Ground-space overlaps and the gap of a 4-state chain with a matrix-product ground state

On an infinite chain with the states |0⟩, |1⟩, |2⟩, |3⟩, Ω has amplitudes ⋯A(s₁)A(s₂)⋯, where
A(0) = [[1,1], [−1,1]]
A(1) = [[0,1], [−1,0]]
A(2) = [[1,−1], [−1,1]]
A(3) = [[1,−1], [−1,0]]
In H = Σhᵢ, each h projects 2 adjacent sites on the kernel of their density matrix in Ω. Bound the bulk gap Δ.

All bounds are rounded outwards (lower ones down, upper ones up). Percentages come from the printed bounds.

The entries of A(s₁)A(s₂) give the 2-site states that occur in Ω:
(1,1): −|01⟩ − |10⟩ − |11⟩ − |12⟩ − |13⟩ + 2|20⟩ + |21⟩ + 2|22⟩ + 2|23⟩ + 2|30⟩ + |31⟩ + 2|32⟩ + 2|33⟩
(1,2): 2|00⟩ + |01⟩ − |03⟩ + |10⟩ + |12⟩ + |21⟩ − 2|22⟩ − |23⟩ + |31⟩ − 2|32⟩ − |33⟩
(2,1): −2|00⟩ − |01⟩ − 2|02⟩ − 2|03⟩ − |10⟩ − |12⟩ − |13⟩ − 2|20⟩ − |21⟩ − 2|22⟩ − 2|23⟩ − |30⟩ − |32⟩ − |33⟩
(2,2): −|01⟩ + 2|02⟩ + |03⟩ − |10⟩ − |11⟩ + |12⟩ + |13⟩ − |21⟩ + 2|22⟩ + |23⟩ − |30⟩ − |31⟩ + |32⟩ + |33⟩
They span 4 of 16 dimensions. Products of length 1 span all 2×2 matrices and 2 sites have exactly 4 zero-energy states. So on any longer stretch those differ only by their end indices, and Ω is the infinite chain's only one.

Lower bounds. Let εₘ be the least nonzero level of m consecutive terms with open ends. Terms more than 1 apart commute, so their products are ≥ 0, and ‖h‖ ≤ 1. Squaring the block and adding its translates, as Knabe did, then gives Δ ≥ (mεₘ − 1)/(m − 1), which no length below makes positive. A semidefinite program also finds a γ for which H² − γH splits into positive m-term pieces and positive distant products, so Δ ≥ γ.
m | largest matrix | εₘ ≥ | unknowns in the program | γ | seconds
2 | 64 | 0.1170 | 78 | 0.0196 | 0.06
3 | 256 | 0.1126 | 1830 | 0.1103 | 5
4 | 1024 | 0.1120 | – | not run | 1

The transfer map E(X) = ΣA(s)XA(s)ᵀ is [[3,−1,−1,4], [−3,2,0,0], [−3,0,2,0], [4,−2,−2,2]] on X₁₁,X₁₂,X₂₁,X₂₂. From (x − 2)(x − 8)(x² + x + 2) = 0 its top eigenvalue is λ = 8, with left eigenvector L = [[18,−7], [−7,12]] and right R = [[2,−1], [−1,2]]. The next in modulus is 2, so the correlation length is 0.721.

Inner products of n-site ground states are entries of Eⁿ:
E²: [[31,−13,−13,20], [−15,7,3,−12], [−15,3,7,−12], [32,−12,−12,20]]
E³: [[251,−97,−97,164], [−123,53,45,−84], [−123,45,53,−84], [248,−96,−96,168]]
E⁴: [[1991,−773,−773,1332], [−999,397,381,−660], [−999,381,397,−660], [1992,−776,−776,1328]]
E⁵: [[15939,−6201,−6201,10628], [−7971,3113,3081,−5316], [−7971,3081,3113,−5316], [15944,−6200,−6200,10624]]
They fix δ = ‖G_XY G_YZ − G_XYZ‖, where G projects on the zero-energy states of adjacent stretches X, Y, Z. Following Fannes, Nachtergaele and Werner, cover the chain by blocks XY of m terms, s = |X| = |Z| sites apart. Each is at least εₘ(1 − G), and those projectors add up to an operator with gap at least 1 − 2δ. Averaging over the s placements gives Δ ≥ (s/m)εₘ(1 − 2δ):
2+1+2 sites: δ ≤ 0.865, no bound
2+2+2 sites: δ ≤ 0.114, Δ ≥ (2/3)·0.1126·0.772 ≥ 0.0579
3+2+3 sites: δ ≤ 0.113, Δ ≥ (3/4)·0.1120·0.774 ≥ 0.0650
Nachtergaele's martingale method instead sorts an excitation by the leftmost site Z at which it leaves the ground space. If YZ has n sites and m terms, X is infinite and δ√n < 1, then Δ ≥ εₘ(1 − δ√n)²/m:
∞+2+1 sites: δ ≤ 0.138, δ√3 ≤ 0.24, Δ ≥ 0.1170·0.76²/2 ≥ 0.0337
∞+3+1 sites: δ ≤ 0.0245, δ√4 ≤ 0.049, Δ ≥ 0.1126·0.951²/3 ≥ 0.0339
∞+4+1 sites: δ ≤ 0.00804, δ√5 ≤ 0.018, Δ ≥ 0.1120·0.982²/4 ≥ 0.0270

One site has density matrix [[108,40,114,85], [40,46,−18,−16], [114,−18,264,207], [85,−16,207,174]]/592. A single mode Σₓe^(ikx)(Oₓ − ⟨O⟩)Ω is orthogonal to Ω, so Δ is at most its energy f/S, where f and S are the Fourier sums over all x of ⟨O₀†HOₓ⟩ and of the connected Cₓ = ⟨O₀†Oₓ⟩. Cₓ and S come from unrounded values. The 9 best distinct bounds from the |s⟩⟨t|, with k the best multiple of π/2 or π/3 for each O:
O | ⟨O⟩ | C₀, C₁, C₂ | f | k | S | Δ ≤
|0⟩⟨1| | 5/74 | 0.0731, 0.0233, 0.00634 | 0.0816 + 0.00932 cos k | 0 | 0.133 | 0.684
|0⟩⟨2| | 57/296 | 0.409, 0.0111, 0.00789 | 0.4421 + 0.006027 cos k | 0 | 0.4532 | 0.989
|0⟩⟨3| | 85/592 | 0.273, 0.00282, 0.00324 | 0.290 + 0.00456 cos k | 0 | 0.289 | 1.02
|1⟩⟨0| | 5/74 | 487/2738, 0.0233, 0.00634 | 0.2264 + 0.01100 cos k | 0 | 0.2378 | 0.999
|1⟩⟨1| | 23/296 | 0.0717, 0.00959, 0.0000856 | 0.0965 − 0.00865 cos k | 0 | 0.0905 | 0.971
|1⟩⟨2| | −9/296 | 0.445, −81/87616, 0.0129 | 0.548 + 0.0203 cos k | π | 0.469 | 1.13
|1⟩⟨3| | −1/37 | 0.293, −0.0107, 0.00838 | 0.361 + 0.0131 cos k | π | 0.329 | 1.06
|2⟩⟨1| | −9/296 | 0.0768, −81/87616, 0.0129 | 0.08632 + 0.0004621 cos k | 0 | 0.1054 | 0.824
|3⟩⟨1| | −1/37 | 0.0770, −0.0107, 0.00838 | 0.100 − 0.00755 cos k | π | 0.113 | 0.952
Optimizing a plane wave of one tensor that replaces the A's on 1, 2, 3, 4 sites (12, 48, 192, 768 parameters, 4 s) gives Δ ≤ 0.1182, 0.1124, 0.1122, 0.1122 at k = 0.

So 0.1103 ≤ Δ ≤ 0.1122, a width of 1.7% of the upper bound. Overlapping blocks reach 58% of the upper bound, and the martingale method 30%.